Bottom of the lowest band, from local energies, in a tetragonal lattice with space group P4/mbm

A particle in the infinite continuum has H = −∇² + V, where

V = −1.5 C₁ + 0.8 C₂
C₁ = cos z
C₂ = sin 2x sin y cos z − sin x sin 2y cos z

The coordinates are the phases bᵢ·r of the cell's reciprocal basis, so ∇² = ∂x² + ∂y² + 0.75∂z², with energies in units of ħ²b₁²/2m. Reciprocal vectors G = (h, j, l) have integer entries, and |G|² = h² + j² + 0.75l². Bound the least energy E₀, which is measured from V's mean.

Bounds are rounded outwards (lower ones down, upper ones up). Percentages come from the printed numbers.

Term by term V ≥ −(1.5×1 + 0.8×2) = −3.1, and subdividing the cell proves V ≥ v = −2.74. To improve on E₀ ≥ −2.74, write H = (∇ + ∇S)†·(∇ + ∇S) + ε, with S real and periodic. Here ε = V + ∇²S − |∇S|² is the local energy of exp(−S). The first term is nonnegative and annihilates exp(−S), so min ε ≤ E₀ ≤ max ε (Barta).

Build S from C₁ and C₂. Each symmetrized wave C below has −∇²C = tC, so its coefficient in ∇Cᵢ·∇Cⱼ is that in CᵢCⱼ times (tᵢ + tⱼ − t)/2.

wave | t | size at most
C₁ | 0.75 | 1
C₂ | 5.75 | 2
C₃ = cos x cos y | 2 | 1
C₄ = cos 2z | 3 | 1
C₅ = cos 2x + cos 2y | 4 | 2
C₆ = sin 2x sin y − sin x sin 2y | 5 | 2
C₇ = cos x cos y cos 2z | 5 | 1
C₈ = cos 2x cos 2z + cos 2y cos 2z | 7 | 2
C₉ = sin 2x sin y cos 2z − sin x sin 2y cos 2z | 8 | 2
C₁₀ = cos 3x cos y + cos x cos 3y | 10 | 2
C₁₁ = cos 3x cos y cos 2z + cos x cos 3y cos 2z | 13 | 2
C₁₂ = cos 4x + cos 4y | 16 | 2
C₁₃ = cos 3x cos 3y | 18 | 1
C₁₄ = cos 4x cos 2z + cos 4y cos 2z | 19 | 2
C₁₅ = cos 4x cos 2y + cos 2x cos 4y | 20 | 2
C₁₆ = cos 3x cos 3y cos 2z | 21 | 1
C₁₇ = cos 4x cos 2y cos 2z + cos 2x cos 4y cos 2z | 23 | 2

C₁² = 1/2 + (1/2) C₄, so |∇C₁|² = 3/8 − (3/8) C₄
C₁C₂ = (1/2) C₆ + (1/2) C₉, so ∇C₁·∇C₂ = (3/8) C₆ − (3/8) C₉
C₂² = 1/4 − (1/4) C₃ + (1/4) C₄ − (1/8) C₅ − (1/4) C₇ − (1/8) C₈ + (1/4) C₁₀ + (1/4) C₁₁ − (1/8) C₁₂ − (1/4) C₁₃ − (1/8) C₁₄ + (1/8) C₁₅ − (1/4) C₁₆ + (1/8) C₁₇, so |∇C₂|² = 23/16 − (19/16) C₃ + (17/16) C₄ − (15/32) C₅ − (13/16) C₇ − (9/32) C₈ + (3/16) C₁₀ − (3/16) C₁₁ + (9/32) C₁₂ + (13/16) C₁₃ + (15/32) C₁₄ − (17/32) C₁₅ + (19/16) C₁₆ − (23/32) C₁₇

For S = s₁C₁ + s₂C₂, ε has mean −0.375 s₁² − 1.4375 s₂², and its terms include C₁ times −1.5 − 0.75 s₁ and C₂ times 0.8 − 5.75 s₂.

The coefficients −2 and 16/115 would make ∇²S cancel V. Tuned for a term-by-term estimate, S = −0.24 C₁ + 0.14 C₂ gives
ε = −0.049775 − 1.32 C₁ − 0.005 C₂ + 0.023275 C₃ + 0.000775 C₄ + 0.0091875 C₅ + 0.0252 C₆ + 0.015925 C₇ + 0.0055125 C₈ − 0.0252 C₉ − 0.003675 C₁₀ + 0.003675 C₁₁ − 0.0055125 C₁₂ − 0.015925 C₁₃ − 0.0091875 C₁₄ + 0.0104125 C₁₅ − 0.023275 C₁₆ + 0.0140875 C₁₇.
The waves add up to at most 1.6325 in size, so E₀ ≥ −1.683.

Tuned for the true minimum, S = −0.83 C₁ + 0.14 C₂ gives
ε = −0.2865125 − 0.8775 C₁ − 0.005 C₂ + 0.023275 C₃ + 0.2375125 C₄ + 0.0091875 C₅ + 0.08715 C₆ + 0.015925 C₇ + 0.0055125 C₈ − 0.08715 C₉ − 0.003675 C₁₀ + 0.003675 C₁₁ − 0.0055125 C₁₂ − 0.015925 C₁₃ − 0.0091875 C₁₄ + 0.0104125 C₁₅ − 0.023275 C₁₆ + 0.0140875 C₁₇.
At (π/2, π/2, 0), ε ≈ −1.034, and subdivision proves −1.051 ≤ ε ≤ 0.89 everywhere.

Since min ε is concave in S, it can be maximized numerically, and then proved by subdivision. The listed waves join S in order of their terms' sizes in the last ε above. The shortfall is measured from the upper end of −0.84300 ≤ E₀ ≤ −0.84299, which Ritz's method and a Schur complement give in 596 fully symmetric functions (the ground state is positive, so it has that symmetry).

waves in S | rounded coefficients of C₁, C₂ | E₀ ≥ | relative shortfall | time
C₁ and C₂ | −0.83, 0.14 | −1.044 | 24% | 91 ms
+ C₄, C₆ | −1.2, 0.10 | −0.942 | 12% | 0.7 s
+ C₃, C₉, C₁₇ | −1.2, 0.09 | −0.928 | 10% | 2.2 s
+ C₅, C₇, C₁₄, C₁₅, C₁₆ | −1.1, 0.09 | −0.896 | 6.3% | 0.7 s
+ C₈, C₁₀, C₁₁, C₁₂, C₁₃ | −1.1, 0.11 | −0.869 | 3.1% | 0.8 s
+ 17 more from the previous row's ε | −1.3, 0.12 | −0.8481 | 0.61% | 1.4 s

The dual of the first row minimizes the energy over densities subject only to the uncertainty relation ⟨−∇²⟩ ≥ (9/64) ⟨C₁⟩²/⟨3/8 − (3/8) C₄⟩ and those for other mixtures of C₁ and C₂. These means are uncertified:

mean of | relaxed density | ground state
C₁ | 0.76 | 0.75
C₂ | −0.35 | −0.10
−∇² | 0.38 | 0.36

Second-order perturbation theory gives −1.5²×(1/2)/0.75 − 0.8²×(1/4)/5.75 ≈ −1.528, which is provably too low, by about 81% of |E₀|.